Mean-field theory and entanglement in the transverse-field Ising model on a triangle with a tail

Each site has a spin ½ with Pauli matrices X, Y, Z, and a string is a product of these. Is the lowest energy of a product of single-site states also a lower bound on the lowest eigenvalue E₀?
  (a) H = 2Z₁Z₂ + 4Z₁Z₃ + 4Z₂Z₃ + 2Z₃Z₄ − 3X₁ − 3X₂ − 5X₃ − 5X₄
  (b) H = −2Z₁Z₂ − 2Z₁Z₃ − 2Z₂Z₃ − 2Z₃Z₄ − 3X₁ − 3X₂ − 3X₃ − 3X₄

Bounds are rounded outwards (lower ones down, upper ones up). Percentages come from the rounded numbers as printed.

(a) Such a product, with Bloch vectors (xᵢ, yᵢ, zᵢ), has the energy E = 2z₁z₂ + 4z₁z₃ + 4z₂z₃ + 2z₃z₄ − 3x₁ − 3x₂ − 5x₃ − 5x₄. Each vector has length at most 1, so with one Lagrange multiplier for each site,
  L = 4(x₁² + z₁²) + 4(x₂² + z₂²) + 7(x₃² + z₃²) + 6(x₄² + z₄²) ≤ 21,
and completing the squares gives
  2E + L + 257/21 = (2/3)(z₃ + 3z₄)² + (1/4)(4x₁ − 3)² + (1/4)(4x₂ − 3)² + (1/6)(6x₄ − 5)² + (1/7)(7x₃ − 5)² + (2z₁ + z₂ + 2z₃)² + (1/3)(3z₂ + 2z₃)² + z₃².
So every product of single-site states, and every mixture of them, has E ≥ −(21 + 257/21)/2 = −349/21 ≥ −16.6191.

Now allow entanglement, and start from the state with X₁ = X₂ = X₃ = X₄ = 1. With c = cos θ and s = sin θ, U = exp(iθG/2) has U†PU = cP + i·sPG if P anticommutes with G. Apply U in turn for
  G = Y₂Z₃, c₁ = 15/17, s₁ = −8/17
  G = Z₁Y₃, c₂ = 12/13, s₂ = −5/13
  G = Z₃Y₄, c₃ = 40/41, s₃ = −9/41
Only products of the fixed strings have nonzero means in the starting state, so ⟨Z₁Z₂⟩ = 0, ⟨Z₁Z₃⟩ = c₁s₂ = −75/221, ⟨Z₂Z₃⟩ = s₁c₂ = −96/221, ⟨Z₃Z₄⟩ = s₃ = −9/41, ⟨X₁⟩ = c₂ = 12/13, ⟨X₂⟩ = c₁ = 15/17, ⟨X₃⟩ = c₁c₂c₃ = 7200/9061, ⟨X₄⟩ = c₃ = 40/41. This gives ⟨H⟩ = 4·(−75/221) + 4·(−96/221) + 2·(−9/41) − 3·(12/13) − 3·(15/17) − 5·(7200/9061) − 5·(40/41) ≤ −17.8014. That is 7.1% deeper than the bound on products. So mean-field theory gives no lower bound, and every ground state is entangled.

On any set of mutually anticommuting strings P, Σ⟨P⟩² ≤ 1, because the operator Σ⟨P⟩P has the mean Σ⟨P⟩² and squares to that same number. These inequalities can be added with weights. The weighted sets
  3 × {Z₁Z₂, X₁}
  1 × {Z₁Z₃, X₁}
  5 × {Z₁Z₃, X₃}
  4 × {Z₂Z₃, X₂}
  2 × {Z₂Z₃, X₃}
  5 × {Z₃Z₄, X₄}
add up to 3⟨Z₁Z₂⟩² + 6⟨Z₁Z₃⟩² + 6⟨Z₂Z₃⟩² + 5⟨Z₃Z₄⟩² + 4⟨X₁⟩² + 4⟨X₂⟩² + 7⟨X₃⟩² + 5⟨X₄⟩² ≤ 20. By Cauchy–Schwarz, with each squared coupling divided by its coefficient in that sum,
  ⟨H⟩² ≤ 20·(4/3 + 16/6 + 16/6 + 4/5 + 9/4 + 9/4 + 25/7 + 25/5) = 8626/21,
so all states have ⟨H⟩ ≥ −20.2673.

Hence −20.2673 ≤ E₀ ≤ −17.8014, a gap of 14% of the trial energy's depth below the spectrum's mean (at 0). Numerically (uncertified) E₀ ≈ −17.8688, so the lower bound has 97% of the slack.

(b) Here E = −2z₁z₂ − 2z₁z₃ − 2z₂z₃ − 2z₃z₄ − 3x₁ − 3x₂ − 3x₃ − 3x₄. With
  L = 5(x₁² + z₁²) + 5(x₂² + z₂²) + 5(x₃² + z₃²) + 4(x₄² + z₄²) ≤ 19,
we have
  2E + L + 153/20 = (−z₃ + 2z₄)² + (1/4)(4x₄ − 3)² + (1/5)(5x₁ − 3)² + (1/5)(5x₂ − 3)² + (1/5)(5x₃ − 3)² + (−z₁ − z₂ + 2z₃)² + (1/4)(4z₁ − 3z₂)² + (7/4)z₂².
So every product of single-site states has E ≥ −(19 + 153/20)/2 = −13.325.

Now allow entanglement, and start from the state with X₁ = X₂ = X₃ = X₄ = 1. Apply U in turn for
  G = Z₁Y₂, c₁ = 24/25, s₁ = 7/25
  G = Z₁Y₃, c₂ = 12/13, s₂ = 5/13
  G = Y₂Z₃, c₃ = 12/13, s₃ = 5/13
  G = Z₃Y₄, c₄ = 12/13, s₄ = 5/13
Then ⟨Z₁Z₂⟩ = s₁c₃ + c₁s₂s₃ = 1692/4225, ⟨Z₁Z₃⟩ = s₂ = 5/13, ⟨Z₂Z₃⟩ = s₁s₂c₃ + c₁s₃ = 396/845, ⟨Z₃Z₄⟩ = s₄ = 5/13, ⟨X₁⟩ = c₁c₂ = 288/325, ⟨X₂⟩ = c₁c₃ − s₁s₂s₃ = 3569/4225, ⟨X₃⟩ = c₂c₃c₄ = 1728/2197, ⟨X₄⟩ = c₄ = 12/13. This gives ⟨H⟩ = −2·(1692/4225) − 2·(5/13) − 2·(396/845) − 2·(5/13) − 3·(288/325) − 3·(3569/4225) − 3·(1728/2197) − 3·(12/13) ≤ −13.5981. That is 2.0% deeper than the bound on products, so the ground state is entangled.

The weighted sets
  1 × {Z₁Z₂, X₁}
  1 × {Z₁Z₃, X₃}
  1 × {Z₂Z₃, X₂}
  1 × {Z₃Z₄, X₄}
add up to ⟨Z₁Z₂⟩² + ⟨Z₁Z₃⟩² + ⟨Z₂Z₃⟩² + ⟨Z₃Z₄⟩² + ⟨X₁⟩² + ⟨X₂⟩² + ⟨X₃⟩² + ⟨X₄⟩² ≤ 4. By Cauchy–Schwarz,
  ⟨H⟩² ≤ 4·(4 + 4 + 4 + 4 + 9 + 9 + 9 + 9) = 208,
so all states have ⟨H⟩ ≥ −4√13 ≥ −14.4223.

Hence −14.4223 ≤ E₀ ≤ −13.5981, a gap of 6.1% of the trial energy's depth below the spectrum's mean (at 0). Numerically E₀ ≈ −13.6695, so the lower bound has 91% of the slack.